An electron around a charged core in a spherical shell with a Neumann wall: local-energy bounds

In effective atomic units, H = −½∇² + 1/r acts in the 3D continuum region 1 < r < 4, with ψ = 0 at r = 1 and ∂ψ/∂r = 0 at r = 4. Bound E, the lowest level with ℓ = 1, from both sides. Levels are counted within that sector.

Bounds, including intermediate ones, are rounded outwards (lower ones down, upper ones up). Gaps and shortfalls come from the printed numbers.

Since 1/r ≥ 0.25, and the lowest level without it is at least 0.1484, E ≥ 0.3984.

Put r = 1 + 3x and write the radial function as f(x)/r. On 0 < x < 1,
  Hf = [−(1 + 6x + 9x²)f″ + (36 + 54x)f]/(18 + 108x + 162x²).
The boundary conditions are f(0) = 0 and f′(1) = (3/4)f(1). If f > 0 inside, E lies between the extremes of the local energy e = Hf/f (Barta). For e to stay finite, f needs f″(0) = 0.

For f = a₀ + a₁x + a₂x² + a₃x³ that means a₀ = 0, a₂ = 0 and 3a₀ − a₁ − 5a₂ − 9a₃ = 0, so f = 9x − x³ = x(9 − x²). Then e = (55 + 87x + 3x² − 9x³)/(27 + 162x + 240x² − 18x³ − 27x⁴), which is least at x = 1 and greatest at x = 0, so 17/48 ≤ E ≤ 55/27.

Degree 4 allows:
  f = x(2 + 7x² − 5x³) = 2x + 7x³ − 5x⁴,
  f′ = 2 + 21x² − 20x³,
  f″ = 42x − 60x²,
  (18 + 108x + 162x²)·Hf = 30x − 84x² + 234x³ + 738x⁴ − 270x⁵,
  e = (5 − 14x + 39x² + 123x³ − 45x⁴)/(6 + 36x + 75x² + 111x³ + 99x⁴ − 135x⁵).
Expand both polynomials in x^j(1 − x)^(5 − j):
j | numerator | denominator | ratio
0 | 5 | 6 | 0.833
1 | 11 | 66 | 0.167
2 | 33 | 279 | 0.118
3 | 206 | 612 | 0.337
4 | 287 | 720 | 0.399
5 | 108 | 192 | 0.563
The denominators are positive, so f has no other zero and e is a weighted mean of the ratios. Rows 2 and 0, rounded outwards, prove 0.118 ≤ E ≤ 0.834. Subdivision sharpens that to 0.262 ≤ E ≤ 0.834, with e least near x = 0.25.

Degree 9 does better:
  f = x(5 + 23x² − 61x³ + 119x⁴ − 170x⁵ + 150x⁶ − 73x⁷ + 15x⁸) = 5x + 23x³ − 61x⁴ + 119x⁵ − 170x⁶ + 150x⁷ − 73x⁸ + 15x⁹,
  f′ = 5 + 69x² − 244x³ + 595x⁴ − 1020x⁵ + 1050x⁶ − 584x⁷ + 135x⁸,
  f″ = 138x − 732x² + 2380x³ − 5100x⁴ + 6300x⁵ − 4088x⁶ + 1080x⁷,
  (18 + 108x + 162x²)·Hf = 42x + 174x² + 1598x³ − 3546x⁴ + 3870x⁵ + 12494x⁶ − 37032x⁷ + 35784x⁸ − 13122x⁹ + 810x¹⁰,
  e = (21 + 87x + 799x² − 1773x³ + 1935x⁴ + 6247x⁵ − 18516x⁶ + 17892x⁷ − 6561x⁸ + 405x⁹)/(45 + 270x + 612x² + 693x³ − 360x⁴ − 45x⁵ + 1809x⁶ − 6327x⁷ + 8343x⁸ − 5103x⁹ + 1215x¹⁰).
Expand both polynomials in x^j(1 − x)^(10 − j):
j | numerator | denominator | ratio
0 | 21 | 45 | 0.4667
1 | 297 | 720 | 0.4125
2 | 2527 | 5067 | 0.4987
3 | 10271 | 20709 | 0.4960
4 | 23614 | 53757 | 0.4393
5 | 41622 | 91980 | 0.4525
6 | 50991 | 106749 | 0.4777
7 | 37515 | 79866 | 0.4697
8 | 16730 | 37800 | 0.4426
9 | 4714 | 10080 | 0.4677
10 | 536 | 1152 | 0.4653
Rows 1 and 2, rounded outwards, prove 0.4125 ≤ E ≤ 0.4988. Subdivision sharpens that to 0.4513 ≤ E ≤ 0.4694, with e least near x = 0.04.

The next level in the sector is Δ ≈ 1.33 higher. Polynomials fitted to flatten e about a numerical solution's energy, checked exactly, give:
degree | lower | upper | gap/Δ | seconds
5 | 0.34 | 0.62 | 0.21 | 0.006
7 | 0.437 | 0.492 | 0.041 | 0.009
9 | 0.4582 | 0.4673 | 0.0068 | 0.01
11 | 0.4618 | 0.4633 | 0.0011 | 0.02
14 | 0.462530 | 0.462609 | 5.9e-5 | 0.03
17 | 0.4625672 | 0.4625713 | 3.1e-6 | 0.03
21 | 0.462569198 | 0.462569272 | 5.6e-8 | 0.05

At E ≈ 0.4626 the eigenfunction's series begins x + 4.61x³ − 13.5x⁴ + 38.8x⁵, and f/5 begins x + 4.6x³ − 12.2x⁴ + 23.8x⁵. The printed f of degree 9 has ⟨r⟩ ≈ 3.323, against 3.323 for the eigenfunction (both uncertified). Its bounds are 0.014 Δ apart, while its mean energy is only 4.0e-7 Δ above E (from unrounded values). The comparison bound falls short of the best upper bound by 0.048 Δ (potential's minimum).

Local-energy bounds on the lowest level at four values of ℓ:
ℓ | lower | upper
0 | 0.3599 | 0.3600
1 | 0.4625 | 0.4626
2 | 0.6579 | 0.6580
3 | 0.9355 | 0.9356
So E lies above the lowest level of ℓ = 0, and below every level of ℓ = 2 and 3.